Making a bootstrap see the offset charge of a loop of three Josephson junctions

Superconducting islands 1 and 2 and the ground, 0, are joined by the junctions 1–0, 1–2 and 2–0. A junction of the default area, 1, has capacitance C and Josephson energy 1, in units of e²/2C. H = 4(n − g)ᵀc⁻¹(n − g) + V, where c is the capacitance matrix in units of C, nⱼ = −i ∂/∂φⱼ counts Cooper pairs, with no cut-off, the offset charges are g = (0.25, 0.25), and
  V = −cos φ₁ − cos φ₂ − cos(φ₁ − φ₂).
Bound the ground energy E₀.

Bounds, including those on the charging energy, ε and the shift, are rounded outwards (lower ones down, upper ones up). Gaps and percentages come from the printed numbers.

Here c = [2, −1; −1, 2], so the charging energy at g = 0 is (8n₁² + 8n₁n₂ + 8n₂²)/3. With the offsets it is (16n₁² + 16n₁n₂ + 16n₂² − 12n₁ − 12n₂ + 3)/6. With uⱼ = exp(iφⱼ), n − g has the same commutators as n, so squares alone can't prove more than the ground energy at g = 0. But charges are integers, which makes each of these products P nonnegative:
  n₁(n₁ − 1), n₂(n₂ − 1), (n₁ + n₂)(n₁ + n₂ − 1), (n₁ − n₂)(n₁ − n₂ − 1)

Subtracting
  0.9(n₁ + n₂)(n₁ + n₂ − 1)
leaves the charging energy (53n₁² + 26n₁n₂ + 53n₂² − 33n₁ − 33n₂ + 15)/30, which is at least 0.225 for all real n. Its offset can only raise the energy, so E₀ ≥ 0.225 + min ε, where ε is the local energy of any exp F under (53n₁² + 26n₁n₂ + 53n₂²)/30 + V. Take
  F = 0.4 cos φ₁ + 0.4 cos φ₂ + 0.24 cos(φ₁ − φ₂)
  ∂₁F = −0.4 sin φ₁ − 0.24 sin(φ₁ − φ₂)
  ∂₂F = −0.4 sin φ₂ + 0.24 sin(φ₁ − φ₂)
  ε = (−674 − 790 cos φ₁ − 790 cos φ₂ + 265 cos 2φ₁ + 130 cos(φ₁ + φ₂) − 805 cos(φ₁ − φ₂) + 265 cos 2φ₂ + 240 cos(2φ₁ − φ₂) + 240 cos(φ₁ − 2φ₂) + 144 cos(2φ₁ − 2φ₂))/1875
A sum of squares proves ε ≥ −1.19, so E₀ ≥ −0.965. On the charge states (−1, 1), (0, 0), (0, 1), (1, −1), (1, 0),
  H = [19/6, −0.5, −0.5, 0, 0; −0.5, 0.5, −0.5, −0.5, −0.5; −0.5, −0.5, 7/6, 0, −0.5; 0, −0.5, 0, 19/6, −0.5; 0, −0.5, −0.5, −0.5, 7/6],
and the vector (0.23, 1, 0.61, 0.23, 0.61) gives E₀ ≤ −0.34.

Level L imposes ⟨O†O⟩ ≥ 0 on products of up to L of V's exponentials, or up to L − 1 and one charge, and ⟨O†PO⟩ ≥ 0 on products of up to L − 1. The duals are checked exactly. The gap is the distance to the best upper bound, relative to the shift E₀(g) − E₀(0) ≈ 0.164.

L | free moments | lower bound without P | with P | gap | seconds
1 | 20 | −1.02 | −0.96 | 2.7 | 0.03
2 | 98 | −0.7102 | −0.5551 | 0.22 | 0.3
3 | 248 | −0.6832 | −0.5208 | 0.015 | 7

A trial state with all |nⱼ| ≤ 15 gives E₀ ≤ −0.5183. At g = 0, the last bound without P and a similar trial state put E₀(0) in [−0.6832, −0.6821], so the shift lies in [0.1613, 0.1649]. At level 2 the heaviest term with P is about 1.0 O†PO, with P = (n₁ + n₂)(n₁ + n₂ − 1) and O ≈ 1 − 0.1u₁ − 0.1u₂ − 0.1u₂⁻¹ − 0.1u₁⁻¹, rounded to tenths and without any smaller terms.

kept at level 2 (selected cases) | lower bound | part of the full gain
no P | −0.7102 | 0%
only ⟨P⟩ ≥ 0 | −0.6845 | 16.6%
only single islands' P | −0.6144 | 61.8%
only P = n₁(n₁ − 1) | −0.6652 | 29.0%
only P = n₂(n₂ − 1) | −0.6652 | 29.0%
only P = (n₁ + n₂)(n₁ + n₂ − 1) | −0.5936 | 75.2%
everything | −0.5551 | 100%

The last optimum without P has ⟨n⟩ = g, and its least ⟨P⟩ is ⟨(n₁ + n₂)(n₁ + n₂ − 1)⟩ = −0.083, which no integer charge allows.

As the first offset varies, with the products P shifted to follow it:

g₁ | E₀, from level 2 and a trial state
0 | [−0.649, −0.607]
0.2 | [−0.575, −0.535]
0.4 | [−0.531, −0.498]
0.6 | [−0.596, −0.555]
0.8 | [−0.660, −0.618]